Free energy of the three-state Potts ferromagnet on a two-dimensional net with coordination 2 and 4

The infinite net has sites A, B and C in each cell (x,y). The bonds are A–B, A–B(0,−1), A–B(0,1), A–C(−1,0), B–C and their translates, where a bare letter means cell 0. Each site has one of the colours a, b, c, and δᵢⱼ is 1 for equal colours and 0 otherwise. The Boltzmann weight has a factor 3^δᵢⱼ for each bond. Z sums these weights on a box of N sites with free boundaries. Bound p = lim (ln Z)/N, which is −βf per site.

Bounds are rounded outwards (lower ones down, upper ones up). Gaps and percentages come from the printed numbers.

Give the states a, b, c independent probabilities (21/22, 1/44, 1/44) on A and B; (4/5, 1/10, 1/10) on C. By Gibbs–Bogoliubov, p is at least any state's entropy plus its mean log weight, here 0.3573 + 1.4243 ln 3, so p ≥ 1.9220.

Order the sites by y, then x, then letter, and write the weight as a product of one factor W per site, which depends on that site and on a few earlier ones, its shield. Summing over the last site turns its W into a number R(shield), and so on backwards, so each site multiplies Z by between min R and max R. Moving a positive factor from some sites in one W to their translates in another leaves p unchanged, and can make R more even. Each site is numbered 0, and its shield 1, 2, … is the first k of its list, but always includes those before the semicolon, with which it interacts.
A: C(−1,0), B(0,−1); A(0,−1), B(1,−1), A(1,−1), A(−1,0), B(−1,0), B(2,−1)
B: A, A(0,−1); B(1,−1), A(1,−1), A(−1,0), B(−1,0), B(2,−1), A(2,−1)
C: B; B(1,−1), A(1,−1), B(2,−1), A(2,−1), A, B(3,−1), A(3,−1)
Shield states are listed up to permuting the colours.

With nothing moved, only the sites that interact with site 0 matter.
A: W = 3^(δ₀₁ + δ₀₂), so R(aa) = 9 + 2 = 11, R(ab) = 2×3 + 1 = 7.
B: W = 3^(δ₀₁ + δ₀₂), so R(aa) = 9 + 2 = 11, R(ab) = 2×3 + 1 = 7.
C: W = 3^δ₀₁, and R = 3 + 2 = 5 always.
Hence 7 × 7 × 5 ≤ e^(3p) ≤ 11 × 11 × 5, and 1.833 ≤ p ≤ 2.136.

At k = 2, move factors from 1,2 of A to 0,2 of C.
A: W = 3^(δ₀₁ + δ₀₂) · (2/3)^δ₁₂, so R(aa) = 6 + 2×2/3 = 22/3, R(ab) = 2×3 + 1 = 7.
B: W = 3^(δ₀₁ + δ₀₂), so R(aa) = 9 + 2 = 11, R(ab) = 2×3 + 1 = 7.
C: W = 3^δ₀₁ · (3/2)^δ₀₂, so R(aa) = 9/2 + 2 = 13/2, R(ab) = 3 + 3/2 + 1 = 11/2.
Hence 7 × 7 × 11/2 ≤ e^(3p) ≤ 22/3 × 11 × 13/2, and 1.865 ≤ p ≤ 2.088.

At k = 3, move factors from 2,3 of A to 0,1 of B; 1,2 of A to 0,2 of C; 1,3 of A to 0,3 of C; 1,2 of B to 0,3 of A and 1,2 of C to 0,3 of B.
A: W = 3^(δ₀₁ + δ₀₂) · (5/6)^(δ₁₃ + δ₂₃) · (9/14)^δ₁₂ · (5/3)^δ₀₃, so R(aaa) = 375/56 + 2×25/56 = 425/56, R(aab) = R(aba) = R(abb) = 81/14 + 15/14 + 9/14 = 15/2, R(abc) = 2×3 + 5/3 = 23/3.
B: W = 3^(δ₀₁ + δ₀₂) · (6/5)^δ₀₁ · (3/5)^δ₁₂ · (19/16)^δ₀₃, so R(aaa) = 1539/200 + 2×3/5 = 1779/200, R(aab) = 162/25 + 57/80 + 3/5 = 3117/400, R(aba) = 171/40 + 3 + 1 = 331/40, R(abb) = 18/5 + 57/16 + 1 = 653/80, R(abc) = 18/5 + 3 + 19/16 = 623/80.
C: W = 3^δ₀₁ · (14/9)^δ₀₂ · (6/5)^δ₀₃ · (16/19)^δ₁₂, so R(aaa) = 448/95 + 2×16/19 = 32/5, R(aab) = 224/57 + 96/95 + 16/19 = 1648/285, R(aba) = 18/5 + 14/9 + 1 = 277/45, R(abb) = 3 + 28/15 + 1 = 88/15, R(abc) = 3 + 14/9 + 6/5 = 259/45.
Hence 15/2 × 623/80 × 259/45 ≤ e^(3p) ≤ 23/3 × 1779/200 × 32/5, and 1.939 ≤ p ≤ 2.027.

Next, arbitrary moved factors are optimized for each side separately, the lower one by a local search. The upper bound is then the Markov entropy decomposition, which replaces the entropy per site by that of a site given its shield. Gaps are relative to Δ = p − 1.7090, the gain over uniformly random states, which is 0.266 at the midpoint of the best bounds.
k | shield states | p ≥ | p ≤ | gap/Δ | time
1 | 5 | 1.942 | 2.136 | 73% | 0.1 s
2 | 6 | 1.947 | 2.083 | 51% | 0.1 s
3 | 15 | 1.957 | 2.012 | 21% | 0.2 s
4 | 42 | 1.959 | 2.002 | 16% | 0.2 s
5 | 123 | 1.960 | 1.998 | 14% | 0.3 s
6 | 366 | 1.964 | 1.986 | 8.3% | 2 s
7 | 1,095 | 1.969 | 1.983 | 5.3% | 15 s
8 | 3,282 | 1.9704 | 1.9803 | 3.7% | 13 s

Adding A(0,−1) for A, B(1,−1) for B and A(1,−1) for C at k = 3 divides the gap by 2.5, while adding A(1,−1) for A, A(−1,0) for B and A(2,−1) for C at k = 5 removes 12% of it. The Bethe approximation, 1.9551, lies 5.8% of Δ below the best lower bound. At k = 6, the upper bound is 2.136 with nothing moved, no better with one-site factors, 1.991 with pairs, 1.987 with triples and 1.986 with four-site factors, as with all factors.

The local distribution that attains the k = 8 upper bound has, uncertified, ⟨δᵢⱼ⟩ = 0.697, against 0.855 in the product state. With the weight 3^(δᵢⱼ) changed to w^(δᵢⱼ), w = 12/5 gives p ≤ 1.7459 and w = 15/4 gives p ≤ 2.2722. As p is convex in ln w, with slope (5/3)⟨δᵢⱼ⟩, chords to p ≥ 1.9704 prove 0.60 ≤ ⟨δᵢⱼ⟩ ≤ 0.82, averaged over bonds. For the entropy s = p − (5/3)⟨δᵢⱼ⟩ ln(3) that means 0.46 ≤ s ≤ 0.89, out of ln 3 = 1.099.